Temple–Kato bounds from the top down for a quartic potential on the line

(a) A particle on the line has H = −d²/dx² + V with V = x⁴ (ħ²/2m = 1). E₀ < E₁ < … are its levels among even states. Starting from a crude lower bound on E₂, enclose E₁ and then E₀.
(b) E₀ < E₁ < … are its levels among odd states. The rest is as in (a).

Bounds are rounded outwards (lower ones down, upper ones up), and energy variances are rounded up. Gaps and percentages come from the rounded numbers as printed.

(a) By symmetry all formulas are written for x > 0.

The harmonic potential V₀ = 4x² has levels eₙ = 2(4n + 1). Since
  V − V₀ + 4 = x⁴ − 4x² + 4 = (x² − 2)² ≥ 0
min–max gives E₂ ≥ 18 − 4 = 14.

Write η for a state's mean energy and σ² for its variance. For χ = (x² − 1/4)φ with φ = e^(−x²), (H − 7)χ = (x⁶ − 17x⁴/4 + 4x² − 3/4)φ. Averaging over the normalized φ², ⟨xⁿ⁺²⟩/⟨xⁿ⟩ = (n + 1)/4, so ⟨x²⟩ = 1/4, ⟨x⁴⟩ = 3/16, ⟨x⁶⟩ = 15/64, ⟨x⁸⟩ = 105/256, ⟨x¹⁰⟩ = 945/1024 and ⟨x¹²⟩ = 10395/4096. Then
  ‖χ‖² = ⟨x⁴ − x²/2 + 1/16⟩ = 3/16 − 1/8 + 1/16 = 1/8
  (χ, (H − 7)χ) = ⟨x⁸ − 9x⁶/2 + 81x⁴/16 − 7x²/4 + 3/16⟩ = 105/256 − 135/128 + 243/256 − 7/16 + 3/16 = 7/128
  ‖(H − 7)χ‖² = ⟨x¹² − 17x¹⁰/2 + 417x⁸/16 − 71x⁶/2 + 179x⁴/8 − 6x² + 9/16⟩ = 10395/4096 − 16065/2048 + 43785/4096 − 1065/128 + 537/128 − 3/2 + 9/16 = 657/2048
so η₁ = 7 + (7/128)/(1/8) = 119/16 and σ₁² = (657/2048)/(1/8) − (7/16)² = 19/8. As (H − E₁)(H − 14) ≥ 0, E₁ ≥ 119/16 − (19/8)/(14 − 119/16) = 11887/1680 > 7.075.

Now E₁ ≥ 7 serves in Temple's inequality for the lowest level. For ψ = φ = e^(−3x²/4), (H − 3/2)ψ = (x⁴ − 9x²/4)φ. Averaging over the normalized φ², ⟨xⁿ⁺²⟩/⟨xⁿ⟩ = (n + 1)/3, so ⟨x²⟩ = 1/3, ⟨x⁴⟩ = 1/3, ⟨x⁶⟩ = 5/9 and ⟨x⁸⟩ = 35/27. Then
  (ψ, (H − 3/2)ψ) = ⟨x⁴ − 9x²/4⟩ = 1/3 − 3/4 = −5/12
  ‖(H − 3/2)ψ‖² = ⟨x⁸ − 9x⁶/2 + 81x⁴/16⟩ = 35/27 − 5/2 + 27/16 = 209/432
so η = 3/2 − 5/12 = 13/12 and σ² = 209/432 − (5/12)² = 67/216. Thus E₀ ≥ 13/12 − (67/216)/(7 − 13/12) = 2635/2556 > 1.030.

Since E₀ ≤ 13/12, also (H − 13/12)(H − E₁) ≥ 0, and χ gives Kato's E₁ ≤ 119/16 + (19/8)/(119/16 − 13/12) = 38119/4880 < 7.812.

So 1.030 ≤ E₀ ≤ 1.084, a gap of 5.1% of the zero-point energy. Numerically (uncertified) E₀ ≈ 1.0604. On the same scale the lower bound misses it by 2.9%, and the upper by 2.2%. The interval 7.075 ≤ E₁ ≤ 7.812, around the numerical 7.4557, is 12% of the numerical spacing. Note that η₁ ≈ 7.4375 lies below E₁, so it is no upper bound.

(b) Writing ψ = xf(|x|) makes f a radial function in 3 dimensions, with ∇²f = f″ + 2f′/x and weight x². Below, x stands for |x|.

The harmonic potential V₀ = 4x² has levels eₙ = 2(4n + 3). Since
  V − V₀ + 4 = x⁴ − 4x² + 4 = (x² − 2)² ≥ 0
min–max gives E₂ ≥ 22 − 4 = 18.

For χ = (x² − 3/4)φ with φ = e^(−x²), (H − 12)χ = (x⁶ − 19x⁴/4 + 5x² − 3/2)φ. Averaging over the normalized φ², ⟨xⁿ⁺²⟩/⟨xⁿ⟩ = (n + 3)/4, so ⟨x²⟩ = 3/4, ⟨x⁴⟩ = 15/16, ⟨x⁶⟩ = 105/64, ⟨x⁸⟩ = 945/256, ⟨x¹⁰⟩ = 10395/1024 and ⟨x¹²⟩ = 135135/4096. Then
  ‖χ‖² = ⟨x⁴ − 3x²/2 + 9/16⟩ = 15/16 − 9/8 + 9/16 = 3/8
  (χ, (H − 12)χ) = ⟨x⁸ − 11x⁶/2 + 137x⁴/16 − 21x²/4 + 9/8⟩ = 945/256 − 1155/128 + 2055/256 − 63/16 + 9/8 = −15/128
  ‖(H − 12)χ‖² = ⟨x¹² − 19x¹⁰/2 + 521x⁸/16 − 101x⁶/2 + 157x⁴/4 − 15x² + 9/4⟩ = 135135/4096 − 197505/2048 + 492345/4096 − 10605/128 + 2355/64 − 45/4 + 9/4 = 3483/2048
so η₁ = 12 + (−15/128)/(3/8) = 187/16 and σ₁² = (3483/2048)/(3/8) − (5/16)² = 71/16. As (H − E₁)(H − 18) ≥ 0, E₁ ≥ 187/16 − (71/16)/(18 − 187/16) = 17751/1616 > 10.9845.

Now E₁ ≥ 43/4 serves in Temple's inequality for the lowest level. For f = (1 + 5x²/6)φ with φ = e^(−5x²/4), (H − 4)f = (5x⁶/6 − 101x⁴/24 + 5x² − 3/2)φ. Averaging over the normalized φ², ⟨xⁿ⁺²⟩/⟨xⁿ⟩ = (n + 3)/5, so ⟨x²⟩ = 3/5, ⟨x⁴⟩ = 3/5, ⟨x⁶⟩ = 21/25, ⟨x⁸⟩ = 189/125, ⟨x¹⁰⟩ = 2079/625 and ⟨x¹²⟩ = 27027/3125. Then
  ‖f‖² = ⟨25x⁴/36 + 5x²/3 + 1⟩ = 5/12 + 1 + 1 = 29/12
  (f, (H − 4)f) = ⟨25x⁸/36 − 385x⁶/144 − x⁴/24 + 15x²/4 − 3/2⟩ = 21/20 − 539/240 − 1/40 + 9/4 − 3/2 = −113/240
  ‖(H − 4)f‖² = ⟨25x¹²/36 − 505x¹⁰/72 + 15001x⁸/576 − 535x⁶/12 + 301x⁴/8 − 15x² + 9/4⟩ = 3003/500 − 23331/1000 + 315021/8000 − 749/20 + 903/40 − 9 + 9/4 = 3421/8000
so η = 4 + (−113/240)/(29/12) = 2207/580 and σ² = (3421/8000)/(29/12) − (113/580)² < 0.139. Thus E₀ ≥ 2207/580 − 0.139/(43/4 − 2207/580) > 3.7851.

Since E₀ ≤ 2207/580, also (H − 2207/580)(H − E₁) ≥ 0, and χ gives Kato's E₁ ≤ 187/16 + (71/16)/(187/16 − 2207/580) < 12.2505.

So 3.7851 ≤ E₀ ≤ 3.8052, a gap of 0.53% of the height above the bottom of the well. Numerically (uncertified) E₀ ≈ 3.79967. On the same scale the lower bound misses it by 0.38%, and the upper by 0.15%. The interval 10.9845 ≤ E₁ ≤ 12.2505, around the numerical 11.64475, is 16% of the numerical spacing.